Supersymmetric fermions on a graph of eight sites and 13 bonds

Spinless fermions may not occupy both ends of a bond, and the bonds are 1–2, 2–3, 2–4, 2–5, 3–4, 3–5, 3–6, 4–5, 4–7, 5–8, 6–7, 6–8, 7–8. Pᵢ projects on the states with all neighbours of i empty, and H = Σᵢ λᵢ²Pᵢ + Σ λᵢλⱼ(Pᵢc†ᵢcⱼPⱼ + h.c.), the second sum over bonds. Find the lowest eigenvalue E₀, and the particle numbers N at which it occurs, for
  (a) λ = (1, 1, 1, 1, 1, 1, 1, 1)
  (b) λ = (1, 1, 2, 2, 2, 1, 1, 1)
  (c) λ = (3, 1, 2, 2, 2, 3, 3, 3)

(a) Q = Σ λᵢcᵢPᵢ has Q² = 0 and QQ† + Q†Q = H. So H ≥ 0, and Q pairs every state of positive energy with one of the other parity. Counting configurations by N gives Witten's index 1 − 8 + 15 − 6 = 2, so E₀ = 0. With kets listing the occupied sites, created in ascending order, Q|i⟩ = λᵢ|∅⟩ and
  Q|13⟩ = −|1⟩ + |3⟩; Q|14⟩ = −|1⟩ + |4⟩; Q|15⟩ = −|1⟩ + |5⟩; Q|16⟩ = −|1⟩ + |6⟩; Q|17⟩ = −|1⟩ + |7⟩; Q|18⟩ = −|1⟩ + |8⟩; Q|26⟩ = −|2⟩ + |6⟩; Q|27⟩ = −|2⟩ + |7⟩; Q|28⟩ = −|2⟩ + |8⟩; Q|37⟩ = −|3⟩ + |7⟩; Q|38⟩ = −|3⟩ + |8⟩; Q|46⟩ = −|4⟩ + |6⟩; Q|48⟩ = −|4⟩ + |8⟩; Q|56⟩ = −|5⟩ + |6⟩; Q|57⟩ = −|5⟩ + |7⟩
  Q|137⟩ = |13⟩ − |17⟩ + |37⟩; Q|138⟩ = |13⟩ − |18⟩ + |38⟩; Q|146⟩ = |14⟩ − |16⟩ + |46⟩; Q|148⟩ = |14⟩ − |18⟩ + |48⟩; Q|156⟩ = |15⟩ − |16⟩ + |56⟩; Q|157⟩ = |15⟩ − |17⟩ + |57⟩
On N = 1 to 3, Q has the ranks 1, 7, 6, whatever the λ, as rescaling each ket by the product of its λᵢ shows. A sector has as many zero-energy states as configurations, minus the ranks of Q into it and out of it. At N = 2 the number of zero-energy states is 15 − 7 − 6 = 2, such as −2|13⟩ − |14⟩ + 3|15⟩ + 6|16⟩ + 3|17⟩ − 9|18⟩ − 16|26⟩ − 8|27⟩ + 24|28⟩ + 5|37⟩ − 7|38⟩ + 7|46⟩ − 8|48⟩ + 3|56⟩. On that state Q gives the coefficients 2 + 1 − 3 − 6 − 3 + 9 on |1⟩, 16 + 8 − 24 on |2⟩, −2 − 5 + 7 on |3⟩, −1 − 7 + 8 on |4⟩, 3 − 3 on |5⟩, 6 − 16 + 7 + 3 on |6⟩, 3 − 8 + 5 on |7⟩, −9 + 24 − 7 − 8 on |8⟩, and Q† gives −2 − 3 + 5 on |137⟩, −2 + 9 − 7 on |138⟩, −1 − 6 + 7 on |146⟩, −1 + 9 − 8 on |148⟩, 3 − 6 + 3 on |156⟩, 3 − 3 on |157⟩. All these sums vanish. So E₀ = 0, and it occurs only at N = 2.

(b) Now
  Q|13⟩ = −2|1⟩ + |3⟩; Q|14⟩ = −2|1⟩ + |4⟩; Q|15⟩ = −2|1⟩ + |5⟩; Q|16⟩ = −|1⟩ + |6⟩; Q|17⟩ = −|1⟩ + |7⟩; Q|18⟩ = −|1⟩ + |8⟩; Q|26⟩ = −|2⟩ + |6⟩; Q|27⟩ = −|2⟩ + |7⟩; Q|28⟩ = −|2⟩ + |8⟩; Q|37⟩ = −|3⟩ + 2|7⟩; Q|38⟩ = −|3⟩ + 2|8⟩; Q|46⟩ = −|4⟩ + 2|6⟩; Q|48⟩ = −|4⟩ + 2|8⟩; Q|56⟩ = −|5⟩ + 2|6⟩; Q|57⟩ = −|5⟩ + 2|7⟩
  Q|137⟩ = |13⟩ − 2|17⟩ + |37⟩; Q|138⟩ = |13⟩ − 2|18⟩ + |38⟩; Q|146⟩ = |14⟩ − 2|16⟩ + |46⟩; Q|148⟩ = |14⟩ − 2|18⟩ + |48⟩; Q|156⟩ = |15⟩ − 2|16⟩ + |56⟩; Q|157⟩ = |15⟩ − 2|17⟩ + |57⟩
On N = 1 to 3, Q has the ranks 1, 7, 6. At N = 2 the number of zero-energy states is 15 − 7 − 6 = 2, such as −4|13⟩ − 2|14⟩ + 6|15⟩ + 6|16⟩ + 3|17⟩ − 9|18⟩ − 46|26⟩ − 23|27⟩ + 69|28⟩ + 10|37⟩ − 14|38⟩ + 14|46⟩ − 16|48⟩ + 6|56⟩. On that state Q gives the coefficients 8 + 4 − 12 − 6 − 3 + 9 on |1⟩, 46 + 23 − 69 on |2⟩, −4 − 10 + 14 on |3⟩, −2 − 14 + 16 on |4⟩, 6 − 6 on |5⟩, 6 − 46 + 28 + 12 on |6⟩, 3 − 23 + 20 on |7⟩, −9 + 69 − 28 − 32 on |8⟩, and Q† gives −4 − 6 + 10 on |137⟩, −4 + 18 − 14 on |138⟩, −2 − 12 + 14 on |146⟩, −2 + 18 − 16 on |148⟩, 6 − 12 + 6 on |156⟩, 6 − 6 on |157⟩. All these sums vanish. So E₀ = 0, and it occurs only at N = 2.

(c) Now
  Q|13⟩ = −2|1⟩ + 3|3⟩; Q|14⟩ = −2|1⟩ + 3|4⟩; Q|15⟩ = −2|1⟩ + 3|5⟩; Q|16⟩ = −3|1⟩ + 3|6⟩; Q|17⟩ = −3|1⟩ + 3|7⟩; Q|18⟩ = −3|1⟩ + 3|8⟩; Q|26⟩ = −3|2⟩ + |6⟩; Q|27⟩ = −3|2⟩ + |7⟩; Q|28⟩ = −3|2⟩ + |8⟩; Q|37⟩ = −3|3⟩ + 2|7⟩; Q|38⟩ = −3|3⟩ + 2|8⟩; Q|46⟩ = −3|4⟩ + 2|6⟩; Q|48⟩ = −3|4⟩ + 2|8⟩; Q|56⟩ = −3|5⟩ + 2|6⟩; Q|57⟩ = −3|5⟩ + 2|7⟩
  Q|137⟩ = 3|13⟩ − 2|17⟩ + 3|37⟩; Q|138⟩ = 3|13⟩ − 2|18⟩ + 3|38⟩; Q|146⟩ = 3|14⟩ − 2|16⟩ + 3|46⟩; Q|148⟩ = 3|14⟩ − 2|18⟩ + 3|48⟩; Q|156⟩ = 3|15⟩ − 2|16⟩ + 3|56⟩; Q|157⟩ = 3|15⟩ − 2|17⟩ + 3|57⟩
On N = 1 to 3, Q has the ranks 1, 7, 6. At N = 2 the number of zero-energy states is 15 − 7 − 6 = 2, such as −4|13⟩ − 2|14⟩ + 6|15⟩ + 18|16⟩ + 9|17⟩ − 27|18⟩ − 94|26⟩ − 47|27⟩ + 141|28⟩ + 10|37⟩ − 14|38⟩ + 14|46⟩ − 16|48⟩ + 6|56⟩. On that state Q gives the coefficients 8 + 4 − 12 − 54 − 27 + 81 on |1⟩, 282 + 141 − 423 on |2⟩, −12 − 30 + 42 on |3⟩, −6 − 42 + 48 on |4⟩, 18 − 18 on |5⟩, 54 − 94 + 28 + 12 on |6⟩, 27 − 47 + 20 on |7⟩, −81 + 141 − 28 − 32 on |8⟩, and Q† gives −12 − 18 + 30 on |137⟩, −12 + 54 − 42 on |138⟩, −6 − 36 + 42 on |146⟩, −6 + 54 − 48 on |148⟩, 18 − 36 + 18 on |156⟩, 18 − 18 on |157⟩. All these sums vanish. So E₀ = 0, and it occurs only at N = 2.